Delsarte–Yudin bounds for 60 quaternionic lines on ℍP³ with the long-range repulsion −r

N = 60 lines in quaternionic 4-space act as classical particles. Unit vectors x and y have the distance r = √(1 − |⟨x,y⟩|²). The energy E sums −r over all 1770 pairs, and E₀ is its minimum.

Bounds are rounded outwards (lower ones down, upper ones up). Gaps come from the printed bounds.

With t = |⟨x,y⟩|², a pair has f(t) = −(1 − t)^(1/2). The zonal polynomials of ℍP³ are P₁ = (4t − 1)/3, P₂ = (15t² − 9t + 1)/7, P₃ = (55t³ − 55t² + 15t − 1)/14, P₄ = (1001t⁴ − 1430t³ + 660t² − 110t + 5)/126, … By the addition theorem, each structure factor S_k = 1 + (1/30) Σ_pairs P_k(t) is a sum of squares. For h = Σ c_k P_k,
E = 1800 c₀ − 30 h(1) + Σ_pairs (f − h) + 30 Σ_(k≥1) c_k S_k,
so E₀ ≥ 1800 c₀ − 30 h(1) if h ≤ f and c₁, c₂, … ≥ 0.

Where should h touch f? The uniform moments are ⟨t^j⟩ = 1/4, 1/12, 1/30, … If S₁ to S_m vanished, a particle's 59 partners would have Σ t^j = 60⟨t^j⟩ − 1 = 14, 4, 1, … up to j = m. Rule m, the Gauss or Radau quadrature for these sums, puts w partners at each root t of a polynomial. As f's derivatives are nonnegative, its Hermite interpolant there is an h ≤ f. Each has c_k ≥ 0, and proves E₀ ≥ 30 Σ w f. The last column is the rule's own 1 + Σ w P_(m+1)(t), which no real configuration can make negative. All entries are calculated from the unrounded t and w.
m | polynomial | t (w) | f(t) | lower bound | S_(m+1)
1 | 59t − 14 | 0.237 (59) | −0.8733 | −1545.81 | −1.5
2 | t(7t − 2) | 0 (10), 2/7 (49) | −1.000, −0.8452 | −1542.377 | 0.56
At m = 3, 40t² − 3t − 2 has a root outside (0, 1). Rule 2 has S₄ = 1.7, S₅ = 0.60, S₆ = 1.1, S₇ = 0.95, S₈ = 1.0, and nothing negative up to k = 14, so by duality those degrees add nothing.

For an explicit h of degree 2, round the nodes to 0, 0.3, 0.3 (doubled where h is tangent). Calculated unrounded and shown to 6 decimals, f's divided differences are
order 0: −1, −0.83666, −0.83666
order 1: 0.544467, 0.597614
order 2: 0.177159
h = −1 + 0.544467t + 0.177159t(t − 0.3)
= −1 + 0.491319t + 0.177159t²
= −0.862407 + 0.448211 P₁ + 0.082674 P₂.
Here f − h = t(t − 0.3)² f⁽³⁾(ξ)/6 ≥ 0, h(1) = −0.331522 and E₀ ≥ −1542.39.

The best of 260 numerical descents has, numerically, 60 inequivalent sites, with t from 0.0002 to 0.398. Its verified energy gives −1542.377 ≤ E₀ ≤ −1542.207. Random positions average −1524.92, so the correlation energy (the amount that the upper bound saves) is 17.29. Relative to the correlation energy, the gap is 21% at degree 1 and 0.98% at 2.

Of the remaining gap of 0.170, Σ (f − h) supplies 95.4% (all shares are uncertified, and from unrounded values). Here the trial's pairs are assigned to the relaxed optimum's nearest shell in t:
r | partners, relaxed | partners, trial | share of gap
0.845 | 49.0 | 47.47 | 58.7%
1.000 | 10.0 | 11.53 | 36.7%
The S_k supply 4.6%. Forbidding P_k at degree 2 adds the last column to the relative gap. A 0 means zero within the solvers' tolerance.
k | c_k | relaxed S_k | trial S_k | share of gap | loss
1 | 0.447 | 0 | 1.8×10⁻⁶ | under 0.1% | 1300%
2 | 0.0811 | 0 | 0.0032 | 4.6% | 20%

No slack term can exceed the gap, so a ground state has every r ≥ 0.19 (by interval bounds on the last f − h; the trial's least is 0.776) and S₁ ≤ 0.170/(30c₁) ≤ 0.013.